Smearing bounds for a quantum plasma of four species

Point charges Z fill space on a rigid background of charge density −3/(4πr_s³), with Coulomb forces, in Hartree units. We bound the ground-state energy per particle, ε, at r_s = 0.02, 0.2, 1.5 and 10.

Species | Fixed share | Z | Mass | Statistics
A | 0.1 | 1 | 1 | Bose
B | 0.3 | 3 | 3 | Fermi, one flavour
C | 0.1 | 4 | 4 | Fermi, one flavour
D | 0.5 | 5 | 5 | Fermi, one flavour

Bounds are rounded outwards (lower ones down, upper ones up) unless marked ≈, and each species' trial energy is rounded up. Gaps come from the printed numbers.

Following Lieb and Narnhofer, smear each charge over a radius R, with a share Q(y) of it within yR. By Newton's theorem that lowers the repulsion, and with the self-energies Z²α/R added the electrostatic energy is positive. Here α = (1 + ∫₀¹Q²/y² dy)/2. The background costs ZβR²/(2r_s³) more, with β = ∫₀¹y² dQ. The best R = r_s∛(Zα/β) bounds the potential energy by −cZ^(5/3)/r_s, where c = (3/2)∛(α²β).

(a) The density ∝ (1 + 5y³)(1 − y⁴)/y has Q = (9/14)y² + (9/7)y⁵ − (3/14)y⁶ − (5/7)y⁹, so Q²/y² = (81/196)y² + (81/49)y⁵ − (27/98)y⁶ + (81/49)y⁸ − (72/49)y⁹ + (9/196)y¹⁰ − (90/49)y¹² + (15/49)y¹³ + (25/49)y¹⁶. Then 2α = 1 + 27/196 + 27/98 − 27/686 + 9/49 − 36/245 + 9/2156 − 90/637 + 15/686 + 25/833 = 5525838/4169165, and β = 9/28 + 45/49 − 9/56 − 45/77 = 2133/4312. So ∛(α/β) = 1.102 and c ≤ 0.9018.

(b) The density ∝ (1 + 5y)(1 − y⁶)/y² has Q = (56/153)y + (140/153)y² − (8/153)y⁷ − (35/153)y⁸, so Q²/y² = 3136/23409 + (15680/23409)y + (19600/23409)y² − (896/23409)y⁶ − (6160/23409)y⁷ − (9800/23409)y⁸ + (64/23409)y¹² + (560/23409)y¹³ + (1225/23409)y¹⁴. Then 2α = 1 + 3136/23409 + 7840/23409 + 19600/70227 − 128/23409 − 770/23409 − 9800/210681 + 64/304317 + 40/23409 + 245/70227 = 4569790/2738853, and β = 56/459 + 70/153 − 56/1377 − 28/153 = 490/1377. So ∛(α/β) = 1.328 and c ≤ 0.9420.

(c) The density ∝ (1 + 2y)(1 − y⁴) has Q = (28/37)y³ + (42/37)y⁴ − (12/37)y⁷ − (21/37)y⁸, so Q²/y² = (784/1369)y⁴ + (2352/1369)y⁵ + (1764/1369)y⁶ − (672/1369)y⁸ − (2184/1369)y⁹ − (1764/1369)y¹⁰ + (144/1369)y¹² + (504/1369)y¹³ + (441/1369)y¹⁴. Then 2α = 1 + 784/6845 + 392/1369 + 252/1369 − 224/4107 − 1092/6845 − 1764/15059 + 144/17797 + 36/1369 + 147/6845 = 3845656/2936505, and β = 84/185 + 28/37 − 28/111 − 84/185 = 56/111. So ∛(α/β) = 1.091 and c ≤ 0.9005.

The uniform ball has α = β = 3/5 and c = 9/10, the best of these. Here ⟨Z^(5/3)⟩ = 0.1 + 0.3 × 6.240251 + 0.1 × 10.07937 + 0.5 × 14.62009 = 10.29006, which one radius for all would raise to ∛(⟨Z²⟩²⟨Z⟩) = ∛(16.9² × 3.9) = 10.36604. Ideal Fermi seas bound the kinetic energy by (0.3 × 0.1057498 + 0.1 × 0.03812938 + 0.5 × 0.08919279)/r_s² ≈ 0.08013427/r_s². From above, fermions take the best of a Fermi sea and a polarized determinant of Gaussians on a bcc lattice while bosons take a Bogoliubov state or a bcc crystal of Gaussians. The species are either mixed but independent, or apart in neutral domains, and the table has each one's energy per particle.

r_s | 0.02 | 0.2 | 1.5 | 10
ε ≥, uniform balls of one radius | −266.2 | −44.65 | −6.185 | −0.9322
ε ≥, (a) | −263.7 | −44.40 | −6.151 | −0.9272
ε ≥, (b) | −284.4 | −46.47 | −6.427 | −0.9686
ε ≥, (c) | −263.0 | −44.33 | −6.142 | −0.9259
ε ≥, uniform balls with R ∝ ∛Z | −262.8 | −44.31 | −6.139 | −0.9254
A mixed | −2.7 (Bogoliubov) | −0.41 (Bogoliubov) | −0.065 (Bogoliubov) | −0.0188 (crystal)
B mixed | 153.9 (sea) | −9.12 (crystal) | −1.893 (crystal) | −0.3200 (crystal)
C mixed | −40.8 (sea) | −15.76 (crystal) | −2.556 (crystal) | −0.4074 (crystal)
D mixed | −140.8 (sea) | −43.01 (crystal) | −6.875 (crystal) | −1.0911 (crystal)
ε ≤, mixed | −28.5 | −25.85 | −4.267 | −0.6841
A apart | −7.0 (Bogoliubov) | −1.16 (Bogoliubov) | −0.204 (Bogoliubov) | −0.0426 (crystal)
B apart | 522.6 (sea) | −11.17 (crystal) | −2.909 (crystal) | −0.5116 (crystal)
C apart | 144.2 (sea) | −28.41 (crystal) | −5.201 (crystal) | −0.8556 (crystal)
D apart | −122.0 (sea) | −48.72 (crystal) | −7.914 (crystal) | −1.2623 (crystal)
ε ≤, apart | 109.5 | −30.66 | −5.370 | −0.8744
best gap/(0.9⟨Z^(5/3)⟩/r_s) | 51% | 29% | 12% | 5.5%